Uncertainty principles compared for a linear-plus-cubic potential in three dimensions

(a) A particle in three dimensions has H = −∇² + V with V = 2r³ + 4r (ħ²/2m = 1). E₀ is its lowest energy. Find which inequalities for the kinetic energy T bound E₀, and how well.
(b) E₀ is its lowest energy with angular momentum ℓ = 1. The rest is as in (a).
(c) E₀ is its lowest energy with angular momentum ℓ = 2. The rest is as in (a).

Bounds are rounded outwards (lower ones down, upper ones up). Gaps and percentages come from the rounded numbers as printed.

(a) The ground state has no node, so work among radial states. Here ∇²ψ = ψ″ + 2ψ′/r, with weight r².

The radial field r^q has divergence (q + 2)r^(q − 1), so Cauchy–Schwarz gives 4T⟨r^(2q)⟩ ≥ (q + 2)²⟨r^(q − 1)⟩². The power means ⟨r^k⟩^(1/k) grow with k.

Hardy, q = −1. T ≥ (1/4)⟨1/r²⟩, so H ≥ U = 2r³ + 4r + 1/(4r²), and
  r²(U − 25/8) = 2r⁵ + 4r³ − 25r²/8 + 1/4 = (r − 9/20)²(2r³ + 9r²/5 + 1043r/200 + 301/250) + 441r/16000 + 619/100000 ≥ 0
gives E₀ ≥ 25/8 = 3.125.

Coulomb, q = 0. With s = 1/⟨1/r⟩, T ≥ 1/s², while ⟨r³⟩ ≥ s³ and ⟨r⟩ ≥ s. So ⟨H⟩ ≥ F = 2s³ + 4s + 1/s², and
  s²(F − 11/2) = 2s⁵ + 4s³ − 11s²/2 + 1 = (s − 2/3)²(2s³ + 8s²/3 + 20s/3 + 13/6) + (1/27)(s − 1)² ≥ 0
gives E₀ ≥ 11/2 = 5.5.

Intermediate, q = 1/2. With s = ⟨r⟩, ⟨1/√r⟩² ≥ 1/s and T ≥ 25/(16s²), while ⟨r³⟩ ≥ s³ and ⟨r⟩ = s. So ⟨H⟩ ≥ F = 2s³ + 4s + 25/(16s²), and
  s²(F − 33/5) = 2s⁵ + 4s³ − 33s²/5 + 25/16 = (s − 3/4)²(2s³ + 3s² + 59s/8 + 111/40) + 9s/640 + 1/640 ≥ 0
gives E₀ ≥ 33/5 = 6.6.

Heisenberg, q = 1. With s = √⟨r²⟩, T ≥ 9/(4s²). But ⟨r⟩ ≤ s points the wrong way for 4r, so the minimum of 2s³ + 4s + 9/(4s²), about 7.729, is not shown to be a bound.

Upper bound. The mean energy of any trial state is at least E₀. The state ψ = e^(−a²r²/2) has ⟨rⁿ⁺²⟩/⟨rⁿ⟩ = (n + 3)/(2a²) and ⟨r⟩ = 2/(√π·a), and kinetic energy 3a²/2. So ⟨H⟩ = 3a²/2 + 8/(√π·a³) + 8/(√π·a), which has a minimum near a = 1.51, and a = 3/2 gives E₀ ≤ 27/8 + 64/(27√π) + 16/(3√π) < 7.7214.

So 6.6000 ≤ E₀ ≤ 7.7214, a gap of 15% of the zero-point energy. Numerically (uncertified) E₀ ≈ 7.71938. On the same scale the lower bounds 3.1250, 5.5000 and 6.6000 miss it by 60%, 29% and 15%, and the upper by 0.026%.

(b) Writing ψ = rYf(r), with Y a spherical harmonic, makes f a radial function in 5 dimensions, with ∇²f = f″ + 4f′/r and weight r⁴.

The radial field r^q has divergence (q + 4)r^(q − 1), so Cauchy–Schwarz gives 4T⟨r^(2q)⟩ ≥ (q + 4)²⟨r^(q − 1)⟩².

Hardy, q = −1. T ≥ (9/4)⟨1/r²⟩, so H ≥ U = 2r³ + 4r + 9/(4r²), and
  r²(U − 23/3) = 2r⁵ + 4r³ − 23r²/3 + 9/4 = r(r − 5/6)²(2r² + 10r/3 + 49/6) + (98/27)(r − 25/32)² + 479/13824 ≥ 0
gives E₀ ≥ 23/3 > 7.666.

Coulomb, q = 0. With s = 1/⟨1/r⟩, T ≥ 4/s², while ⟨r³⟩ ≥ s³ and ⟨r⟩ ≥ s. So ⟨H⟩ ≥ F = 2s³ + 4s + 4/s², and
  s²(F − 79/8) = 2s⁵ + 4s³ − 79s²/8 + 4 = s(s − 11/12)²(2s² + 11s/3 + 217/24) + (391/108)(s − 21/20)² + 91s/17280 + 41/4800 ≥ 0
gives E₀ ≥ 79/8 = 9.875.

Intermediate, q = 1/2. With s = ⟨r⟩, ⟨1/√r⟩² ≥ 1/s and T ≥ 81/(16s²), while ⟨r³⟩ ≥ s³ and ⟨r⟩ = s. So ⟨H⟩ ≥ F = 2s³ + 4s + 81/(16s²), and
  s²(F − 11) = 2s⁵ + 4s³ − 11s² + 81/16 = (s − 1)²(2s³ + 4s² + 10s + 5) + 1/16 ≥ 0
gives E₀ ≥ 11.

Heisenberg, q = 1. With s = √⟨r²⟩, T ≥ 25/(4s²). But ⟨r⟩ ≤ s points the wrong way for 4r, so the minimum of 2s³ + 4s + 25/(4s²), about 12.18, is not shown to be a bound.

Upper bound. The state f = e^(−a²r²/2) has ⟨rⁿ⁺²⟩/⟨rⁿ⟩ = (n + 5)/(2a²) and ⟨r⟩ = 8/(3√π·a), and kinetic energy 5a²/2. So ⟨H⟩ = 5a²/2 + 16/(√π·a³) + 32/(3√π·a), which has a minimum near a = 1.52, and a = 3/2 gives E₀ ≤ 45/8 + 128/(27√π) + 64/(9√π) < 12.312.

So 11.000 ≤ E₀ ≤ 12.312, a gap of 11% of the height above the bottom of the well. Numerically (uncertified) E₀ ≈ 12.3030. On the same scale the lower bounds 7.666, 9.875 and 11.000 miss it by 38%, 20% and 11%, and the upper by 0.073%.

(c) Writing ψ = r²Yf(r), with Y a spherical harmonic, makes f a radial function in 7 dimensions, with ∇²f = f″ + 6f′/r and weight r⁶.

The radial field r^q has divergence (q + 6)r^(q − 1), so Cauchy–Schwarz gives 4T⟨r^(2q)⟩ ≥ (q + 6)²⟨r^(q − 1)⟩².

Hardy, q = −1. T ≥ (25/4)⟨1/r²⟩, so H ≥ U = 2r³ + 4r + 25/(4r²), and
  r²(U − 12) = 2r⁵ + 4r³ − 12r² + 25/4 = r(r − 1)²(2r² + 4r + 10) + 4(r − 5/4)² ≥ 0
gives E₀ ≥ 12.

Coulomb, q = 0. With s = 1/⟨1/r⟩, T ≥ 9/s², while ⟨r³⟩ ≥ s³ and ⟨r⟩ ≥ s. So ⟨H⟩ ≥ F = 2s³ + 4s + 9/s², and
  s²(F − 57/4) = 2s⁵ + 4s³ − 57s²/4 + 9 = s(s − 9/8)²(2s² + 9s/2 + 371/32) + (393/64)(s − 6/5)² + 657s/10240 + 63/400 ≥ 0
gives E₀ ≥ 57/4 = 14.25.

Intermediate, q = 1/2. With s = ⟨r⟩, ⟨1/√r⟩² ≥ 1/s and T ≥ 169/(16s²), while ⟨r³⟩ ≥ s³ and ⟨r⟩ = s. So ⟨H⟩ ≥ F = 2s³ + 4s + 169/(16s²), and
  s²(F − 77/5) = 2s⁵ + 4s³ − 77s²/5 + 169/16 = s(s − 7/6)²(2s² + 14s/3 + 73/6) + (896/135)(s − 5/4)² + 7s/216 + 83/432 ≥ 0
gives E₀ ≥ 77/5 = 15.4.

Heisenberg, q = 1. With s = √⟨r²⟩, T ≥ 49/(4s²). But ⟨r⟩ ≤ s points the wrong way for 4r, so the minimum of 2s³ + 4s + 49/(4s²), about 16.74, is not shown to be a bound.

Upper bound. The state f = e^(−a²r²/2) has ⟨rⁿ⁺²⟩/⟨rⁿ⟩ = (n + 7)/(2a²) and ⟨r⟩ = 16/(5√π·a), and kinetic energy 7a²/2. So ⟨H⟩ = 7a²/2 + 128/(5√π·a³) + 64/(5√π·a), which has a minimum near a = 1.54, and a = 38/25 gives E₀ ≤ 5054/625 + 50000/(6859√π) + 160/(19√π) < 16.951.

So 15.400 ≤ E₀ ≤ 16.951, a gap of 9.2% of the height above the bottom of the well. Numerically (uncertified) E₀ ≈ 16.9395. On the same scale the lower bounds 12.000, 14.250 and 15.400 miss it by 29%, 16% and 9.1%, and the upper by 0.068%.